Certified correlations of a spin-½ Heisenberg strip with three sites, one square and three hexagons per cell

Each cell n ∈ ℤ has spins aₙ, bₙ and cₙ of length ½ (ħ = 1), and

H = Σₙ [aₙ·bₙ + 0.5 (aₙ·cₙ + cₙ·bₙ₊₁) + bₙ·cₙ₊₁ + cₙ·aₙ₊₂].

Bound the mean of O = aₙ·bₙ₊₁, averaged over n, in every ground state, and then other correlations.

Bounds, including those on probabilities, are rounded outwards (lower ones down, upper ones up). Widths and probabilities come from the printed bounds.

The spectrum of O runs from −0.75 to 0.25. A matrix-product state of bond dimension χ = 48 has energy at most U = −1.4721 per cell. A ground state of H is a trial state for H + tΣₙO, so if that operator's energy is at least L(t), then t⟨O⟩ ≥ L(t) − U.

For t = 0.5, that operator is the sum of the translates of

K = 0.5 a₂·b₂ + 0.5 a₃·b₃ + 0.3 a₂·c₂ + 0.2 a₃·c₃ + 0.2 c₁·b₂ + 0.3 c₂·b₃ + 0.75 b₁·c₂ + 0.25 b₂·c₃ + 0.25 c₁·a₃ + 0.75 c₂·a₄ + 0.5 a₂·b₃.

The lowest sectors of K begin at −1.653 for total spin ½, −1.6554 for 3/2 and −1.073 for 5/2. So ⟨O⟩ ≥ (−1.656 + 1.4721)/0.5 ≥ −0.368.

Averaged over translations, any state's density matrix on the consecutive sites a₁, b₁, c₁, a₂, b₂, c₂, a₃, b₃, c₃, a₄, b₄ (written a₁…b₄) has equal marginals on its first and last eight spins. Minimizing the energy over all such matrices, at round values of t picked with hindsight from the optimization below, gives:

t | L(t) | ⟨O⟩
−50 | −13.956 | ≤ 0.250
−20 | −6.460 | ≤ 0.250
−10 | −3.967 | ≤ 0.250
0.2 | −1.5346 | ≥ −0.313
0.5 | −1.506 | ≥ −0.068
1 | −1.635 | ≥ −0.163

With t optimized for each side, and shown rounded, the interval closes as follows. Each row rests on separate certificates, which are not printed. At infinite t, H drops out, which leaves a bound on O alone, such as an end of its spectrum. Widths are fractions of the operator's spectral range.

best cluster tried of each length, by L(0) | L(0) | best t (lower, upper) | ⟨O⟩ | width | time
c₁…c₃ | −1.737 | ∞, −∞ | −0.75 to 0.25 | 100% | 0.1 s
b₁…c₃ | −1.733 | ∞, −∞ | −0.75 to 0.25 | 100% | 0.1 s
b₁…a₄ | −1.595 | 0.543, −22 | −0.231 to 0.25 | 48% | 0.3 s
a₁…a₄ | −1.585 | 0.583, −15 | −0.132 to 0.25 | 38% | 0.8 s
a₁…b₄ | −1.563 | 0.567, −15 | −0.058 to 0.25 | 31% | 3 s

Without any U, a₁…b₄ allows −0.75 to 0.25; with U = −0.99999 (χ = 1), −0.537 to 0.25; with U = −1.2 (χ = 2), −0.432 to 0.25; with U = −1.368 (χ = 4), −0.228 to 0.25; with U = −1.448 (χ = 8), −0.100 to 0.25.

The same method bounds other means. The last two columns, from the density matrix that gives L(0) and from the trial state, are uncertified.

operator | spectral range | proved on a₁…b₄ | width | at L(0) | trial state
aₙ·bₙ | 1 | −0.587 to −0.302 | 29% | −0.457 | −0.439
aₙ·cₙ | 1 | −0.431 to −0.050 | 38% | −0.253 | −0.240
bₙ·cₙ₊₁ | 1 | −0.564 to −0.247 | 32% | −0.426 | −0.397
bₙ·cₙ | 1 | −0.006 to 0.243 | 25% | 0.165 | 0.168
bₙ·aₙ₊₁ | 1 | 0.021 to 0.247 | 23% | 0.177 | 0.177
aₙ·aₙ₊₁ | 1 | −0.348 to 0.028 | 38% | −0.171 | −0.159
cₙ·cₙ₊₁ | 1 | −0.344 to 0.029 | 37% | −0.167 | −0.164
aₙ·bₙ₊₁ | 1 | −0.058 to 0.25 | 31% | 0.150 | 0.144
aₙ·cₙ₊₁ | 1 | 0.084 to 0.25 | 17% | 0.225 | 0.191

These averages over n have consequences. The spins aₙ and bₙ are entangled for at least some n, as −0.302 < −0.25, the limit for separable states, and form a singlet with mean probability 55.2 to 83.7%. The signs of ⟨bₙ·cₙ⟩, ⟨aₙ·aₙ₊₁⟩, ⟨cₙ·cₙ₊₁⟩ and ⟨aₙ·bₙ₊₁⟩ stay open.